Counting the levels of a string-breaking potential for charmonium

In the continuum in three dimensions, H = −0.625∇² + V(r), in GeV and GeV⁻¹, for two quarks of mass 1.6, with V(r) = −0.5/r + 4(1 − e^(−0.05r)). For E = 2.1, 1.8 and 1.3, limit the number N(ℓ) of levels below E with angular momentum ℓ, and the total Σ(2ℓ + 1)N(ℓ).

Limits and their constants are rounded outwards to the digits shown (lower ones down, upper ones up), before being turned into whole counts. The tables' limits and the percentages come from the printed numbers.

In t = ln r, N(ℓ) counts the levels of −d²/dt² − q below −λ², where λ = ℓ + ½ and q = r²(E − V)/0.625. At E = 2.1, q = 0.8r − 3.04r² + 6.4r²e^(−0.05r), which peaks at r ≈ 9.6 and vanishes at 15.2. As q ≤ 92.5 ≤ 10.5², only ℓ ≤ 9 can count (Hardy). Each nodal interval needs its own share of ∫q₊^p dt, where q₊ = max(q, 0) (Bargmann for p = 1, otherwise Glaser–Martin–Grosse–Thirring):
∫q₊ dt ≈ 113.863, times 1/2, gives N ≤ 56.94/λ
∫q₊² dt ≈ 7121.0, times 3/16, gives N ≤ 1336/λ³
∫q₊⁴ dt ≈ 4.2201×10⁷, times 945/8192, gives N ≤ 4869000/λ⁷
∫√q₊ dt ≈ 18.614, times 2/π, gives N ≤ 11.86, as V is monotonic (Calogero–Cohn)
Solvable wells in t, with y ∝ r^b, give both limits. Morse's c + A(2y − y²) has ⌈(√A − √(λ² − c))/|b| − ½⌉ levels. Pöschl and Teller's c + Ay/(1 + y)² has ⌈(√(A + b²/4) − 2√(λ² − c))/b − ½⌉ levels. A negative count means none. Interval arithmetic proves:
(a) Aimed at ℓ = 0, y = (r/9.6)^(3/2) allows q ≥ −3.29 + 87(2y − y²), so N ≥ ⌈5.718 − 2√(λ² + 3.29)/3⌉.
(b) Aimed at ℓ = 6, y = (r/8.7)⁴ allows q ≤ 26.36 + 308y/(1 + y)², so N ≤ ⌈3.916 − √(λ² − 26.36)/2⌉ for λ² > 26.36.
(c) Aimed at ℓ = 0, y = r/8.9 allows q ≤ 94(2y − y²), so N ≤ ⌈9.196 − λ⌉.
The table has the three integral limits that depend on λ, which are to be rounded down, and the lettered ones, which are to be rounded up. Then come the range that all the limits prove, Calogero and Cohn's included, and the true N from a validated node count.
ℓ | p=1 | p=2 | p=4 | (a) | (b) | (c) | proved | N
0 | 113.9 | 10700 | 624000000 | 4.46 | none | 8.70 | 5–9 | 6
1 | 37.96 | 396 | 285000 | 4.14 | none | 7.70 | 5–8 | 5
2 | 22.8 | 85.6 | 7980 | 3.65 | none | 6.70 | 4–7 | 4
3 | 16.3 | 31.2 | 757 | 3.08 | none | 5.70 | 4–6 | 4
4 | 12.7 | 14.7 | 131 | 2.48 | none | 4.70 | 3–5 | 3
5 | 10.4 | 8.04 | 31.99 | 1.85 | 2.93 | 3.70 | 2–3 | 3
6 | 8.76 | 4.87 | 9.94 | 1.21 | 1.93 | 2.70 | 2 | 2
7 | 7.60 | 3.17 | 3.65 | 0.57 | 1.19 | 1.70 | 1–2 | 1
8 | 6.70 | 2.18 | 1.52 | −0.08 | 0.53 | 0.70 | 0–1 | 1
9 | 5.994 | 1.56 | 0.70 | −0.73 | −0.08 | −0.30 | 0 | 0
The total, 187, is bracketed by 5 + 15 + 20 + 28 + 27 + 22 + 26 + 15 = 158 and 9 + 24 + 35 + 42 + 45 + 33 + 26 + 30 + 17 = 261. For ℓ ≤ 9, Bargmann alone allows 1070, and all the integrals 477. Numerically, as λ rises from ½, N drops at λ ≈ 0.56, 2.25, 3.95, 5.61, 7.24 and 8.83. These have Σλ ≈ 28.44 and Σλ³ ≈ 1318, which are 50% and 99% of their Lieb–Thirring limits, 56.94 and 1336.

At E = 1.8, q = 0.8r − 3.52r² + 6.4r²e^(−0.05r), which peaks at r ≈ 7.9 and vanishes at 12.3. As q ≤ 55.73 ≤ 7.5², only ℓ ≤ 6 can count. The integrals are about 68.345, 2563.3, 5502500 and 14.545, so N ≤ 34.18/λ, 480.7/λ³, 634800/λ⁷ and 9.26.
(a) Aimed at ℓ = 4, y = (r/7.9)^(3/2) allows q ≥ −6.16 + 61(2y − y²), so N ≥ ⌈4.706 − 2√(λ² + 6.16)/3⌉.
(b) Aimed at ℓ = 0, y = (r/7.5)^(3/2) allows q ≥ −1.06 + 45(2y − y²), so N ≥ ⌈3.972 − 2√(λ² + 1.06)/3⌉.
(c) Aimed at ℓ = 4, y = (r/7)⁴ allows q ≤ 14.68 + 196y/(1 + y)², so N ≤ ⌈3.036 − √(λ² − 14.68)/2⌉ for λ² > 14.68.
(d) Aimed at ℓ = 0, y = r/7.3 allows q ≤ 57(2y − y²), so N ≤ ⌈7.050 − λ⌉.
ℓ | p=1 | p=2 | p=4 | (a) | (b) | (c) | (d) | proved | N
0 | 68.4 | 3850 | 81300000 | 3.01 | 3.20 | none | 6.55 | 4–7 | 4
1 | 22.8 | 143 | 37200 | 2.77 | 2.75 | none | 5.55 | 3–6 | 4
2 | 13.7 | 30.8 | 1050 | 2.35 | 2.16 | none | 4.55 | 3–5 | 3
3 | 9.77 | 11.3 | 98.7 | 1.84 | 1.53 | none | 3.55 | 2–4 | 2
4 | 7.60 | 5.28 | 16.99 | 1.27 | 0.89 | 1.86 | 2.55 | 2 | 2
5 | 6.22 | 2.89 | 4.17 | 0.68 | 0.24 | 1.07 | 1.55 | 1–2 | 1
6 | 5.26 | 1.76 | 1.30 | 0.06 | −0.42 | 0.42 | 0.55 | 1 | 1
The total, 87, is bracketed by 4 + 9 + 15 + 14 + 18 + 11 + 13 = 84 and 7 + 18 + 25 + 28 + 18 + 22 + 13 = 131.

At E = 1.3, q = 0.8r − 4.32r² + 6.4r²e^(−0.05r), which peaks at r ≈ 5.3 and vanishes at 8.31. As q ≤ 20.82 ≤ 5.5², only ℓ ≤ 4 can count. The integrals are about 25.821, 358.05, 106830 and 9.1815, so N ≤ 12.92/λ, 67.14/λ³, 12330/λ⁷ and 5.85.
(a) Aimed at ℓ = 3, y = (r/5.3)^(3/2) allows q ≥ −2.37 + 23(2y − y²), so N ≥ ⌈2.697 − 2√(λ² + 2.37)/3⌉.
(b) Aimed at ℓ = 0, y = (r/5.1)^(3/2) allows q ≥ −0.75 + 19(2y − y²), so N ≥ ⌈2.405 − 2√(λ² + 0.75)/3⌉.
(c) Aimed at ℓ = 3, y = (r/4.9)⁴ allows q ≤ 6.52 + 64y/(1 + y)², so N ≤ ⌈1.562 − √(λ² − 6.52)/2⌉ for λ² > 6.52.
(d) Aimed at ℓ = 0, y = r/5.3 allows q ≤ 21(2y − y²), so N ≤ ⌈4.083 − λ⌉.
ℓ | p=1 | p=2 | p=4 | (a) | (b) | (c) | (d) | proved | N
0 | 25.9 | 538 | 1580000 | 1.61 | 1.73 | none | 3.59 | 2–4 | 3
1 | 8.62 | 19.9 | 722 | 1.26 | 1.25 | none | 2.59 | 2–3 | 2
2 | 5.17 | 4.30 | 20.3 | 0.73 | 0.64 | none | 1.59 | 1–2 | 1
3 | 3.70 | 1.57 | 1.92 | 0.14 | 0.001 | 0.37 | 0.59 | 1 | 1
4 | 2.88 | 0.74 | 0.33 | −0.48 | −0.66 | −0.29 | −0.41 | 0 | 0
The total, 21, is bracketed by 2 + 6 + 5 + 7 = 20 and 4 + 9 + 10 + 7 = 30.